A sum of squares for the cluster model in a field on an infinite chain of period two

Each site has a spin ½ with Pauli matrices X, Y, Z, and a string is a product of these. H is the sum of h over all shifts of the site numbers by multiples of 2. Enclose the ground-state energy per cell, e₀, for
  (a) h = −2Z₂X₃Z₄ − 2Z₁X₂Z₃ − 3Y₁ − 3Y₂
  (b) h = −Z₂X₃Z₄ − 3Z₁X₂Z₃ − Y₁ − Y₂

Bounds are rounded outwards (lower ones down, upper ones up). Unless stated otherwise, percentages come from the rounded numbers as printed.

(a) Giving each term its own lowest eigenvalue, e₀ ≥ −10. The aim is to write the energy as a constant plus squares A†A, whose means cannot be negative. H is unchanged by shifts. Average the ground state over them, and write ≃ between operators that then have equal means. In A†A, two strings with real coefficients leave a cross term only if they commute, and a relative factor i reverses that. Take
  A₁ = 5 − 4Y₂ − Z₁X₂X₄Z₅ − 2Z₂Y₃Y₄Z₅
    A₁² = 46 − 40Y₂ − 10Z₁X₂X₄Z₅ − 20Z₂Y₃Y₄Z₅ + 4Z₁Y₂Y₃Z₄
  A₂ = 10 − 2Z₂X₃Z₄ − 2Z₃X₄Z₅ − 10Y₄ + 3iX₄X₅Z₆
    A₂†A₂ = 217 − 40Z₂X₃Z₄ − 40Z₃X₄Z₅ − 200Y₄ + 8Z₂Y₃Y₄Z₅ + 12Z₂X₃Y₄X₅Z₆ + 12Z₃Y₅Z₆ − 60Z₄X₅Z₆ ≃ 217 − 100Z₂X₃Z₄ − 40Z₁X₂Z₃ − 200Y₂ + 8Z₂Y₃Y₄Z₅ + 12Z₂X₃Y₄X₅Z₆ + 12Z₁Y₃Z₄
  A₃ = 5 − Z₂X₃Z₄ − Z₁X₂Z₃ − Z₃X₄Z₅ − 4Y₃ − iX₄X₅Z₆
    A₃†A₃ = 45 − 10Z₂X₃Z₄ − 10Z₁X₂Z₃ − 10Z₃X₄Z₅ − 40Y₃ + 2Z₁Y₂Y₃Z₄ + 2Z₂Y₃Y₄Z₅ − 2Z₂X₃Y₄X₅Z₆ + 2Z₁X₂X₄Z₅ − 2Z₃Y₅Z₆ ≃ 45 − 10Z₂X₃Z₄ − 20Z₁X₂Z₃ − 40Y₁ + 2Z₁Y₂Y₃Z₄ + 2Z₂Y₃Y₄Z₅ − 2Z₂X₃Y₄X₅Z₆ + 2Z₁X₂X₄Z₅ − 2Z₁Y₃Z₄
Let W = A₁² + A₂†A₂ + 6A₃†A₃, and compare it with the energy term by term:
operator | coefficient in W | in 80h
Z₂X₃Z₄ | −100 + 6·(−10) = −160 | −160
Z₁X₂Z₃ | −40 + 6·(−20) = −160 | −160
Y₁ | 6·(−40) = −240 | −240
Y₂ | −40 − 200 = −240 | −240
Z₁X₂X₄Z₅ | −10 + 6·2 = 2 | 0
Z₂Y₃Y₄Z₅ | −20 + 8 + 6·2 = 0 | 0
Z₁Y₂Y₃Z₄ | 4 + 6·2 = 16 | 0
Z₂X₃Y₄X₅Z₆ | 12 + 6·(−2) = 0 | 0
Z₁Y₃Z₄ | 12 + 6·(−2) = 0 | 0
1 | 46 + 217 + 6·45 = 533 | 0
So 80h ≃ W − 533 − 2Z₁X₂X₄Z₅ − 16Z₁Y₂Y₃Z₄. As ⟨W⟩ ≥ 0 and no string's mean exceeds 1 in size, e₀ ≥ (−533 − 2 − 16)/80 = −6.8875.

For an upper bound, start from the state with Y₁ = Y₂ = 1, repeated every two sites. With c = cos θ and s = sin θ, U = exp(iθG/2) has U†PU = cP + i·sPG if P anticommutes with G. Apply U, with all its repeats, in turn for
  G = Z₁Z₂Z₃, c₁ = 40/41, s₁ = 9/41
  G = Z₂Z₃Z₄, c₂ = 40/41, s₂ = 9/41
Only products of the fixed strings have nonzero means in the starting state, so ⟨Z₂X₃Z₄⟩ = c₁²s₂ = 14400/68921, ⟨Z₁X₂Z₃⟩ = s₁c₂² = 14400/68921, ⟨Y₁⟩ = c₁²c₂ = 64000/68921, ⟨Y₂⟩ = c₁c₂² = 64000/68921. This gives ⟨h⟩ = −2·(14400/68921) − 2·(14400/68921) − 3·(64000/68921) − 3·(64000/68921) ≤ −6.4073.

Hence −6.8875 ≤ e₀ ≤ −6.4073, a gap of 7.5% of the trial energy's depth below the spectrum's mean (at 0). A ring of 12 sites gives −6.472 (uncertified). Of the unrounded lower bound's slack in that ring, in shares rounded to add up, the squares in turn hold 20%, 5%, 27%, and the leftover terms 48%.

(b) Term by term, e₀ ≥ −6. Average as before. Take
  A₁ = 3 − 6Z₃X₄Z₅ − iZ₁X₂X₃ + 2iZ₃Z₄Z₅ + 2Z₂Y₃Y₄Z₅
    A₁†A₁ = 54 − 36Z₃X₄Z₅ + 12Z₂Y₃Y₄Z₅ − 12Z₁X₂Y₃X₄Z₅ − 24Y₄ − 24Z₂X₃Z₄ ≃ 54 − 36Z₁X₂Z₃ + 12Z₂Y₃Y₄Z₅ − 12Z₁X₂Y₃X₄Z₅ − 24Y₂ − 24Z₂X₃Z₄
  A₂ = 4 − 3Z₁X₂Z₃ − 3Y₃ + 2iX₃X₄Z₅
    A₂†A₂ = 38 − 24Z₁X₂Z₃ − 24Y₃ + 12Z₁X₂Y₃X₄Z₅ − 12Z₃X₄Z₅ ≃ 38 − 36Z₁X₂Z₃ − 24Y₁ + 12Z₁X₂Y₃X₄Z₅
Let W = A₁†A₁ + A₂†A₂:
operator | in W | in 24h
Z₂X₃Z₄ | −24 | −24
Z₁X₂Z₃ | −36 − 36 = −72 | −72
Y₁ | −24 | −24
Y₂ | −24 | −24
Z₂Y₃Y₄Z₅ | 12 | 0
Z₁X₂Y₃X₄Z₅ | −12 + 12 = 0 | 0
1 | 54 + 38 = 92 | 0
So 24h ≃ W − 92 − 12Z₂Y₃Y₄Z₅. Thus e₀ ≥ (−92 − 12)/24 = −13/3 ≥ −4.3334.

For an upper bound, start from the uniform mixture with Z₁X₂Z₃ = Z₂X₃Z₄ = 1, repeated every two sites. Apply U, with all its repeats, in turn for
  G = Z₁Z₂Z₃, c₁ = 40/41, s₁ = −9/41
  G = Z₂Z₃Z₄, c₂ = 40/41, s₂ = −9/41
Then ⟨Z₂X₃Z₄⟩ = c₁²c₂ = 64000/68921, ⟨Z₁X₂Z₃⟩ = c₁c₂² = 64000/68921, ⟨Y₁⟩ = −c₁²s₂ = 14400/68921, ⟨Y₂⟩ = −s₁c₂² = 14400/68921. This gives ⟨h⟩ = −64000/68921 − 3·(64000/68921) − 14400/68921 − 14400/68921 ≤ −4.1322.

Hence −4.3334 ≤ e₀ ≤ −4.1322, a gap of 4.9% of the trial energy's depth below the spectrum's mean (at 0). A ring of 12 sites gives −4.177. The squares hold 50%, 38%, and the leftover terms 12%.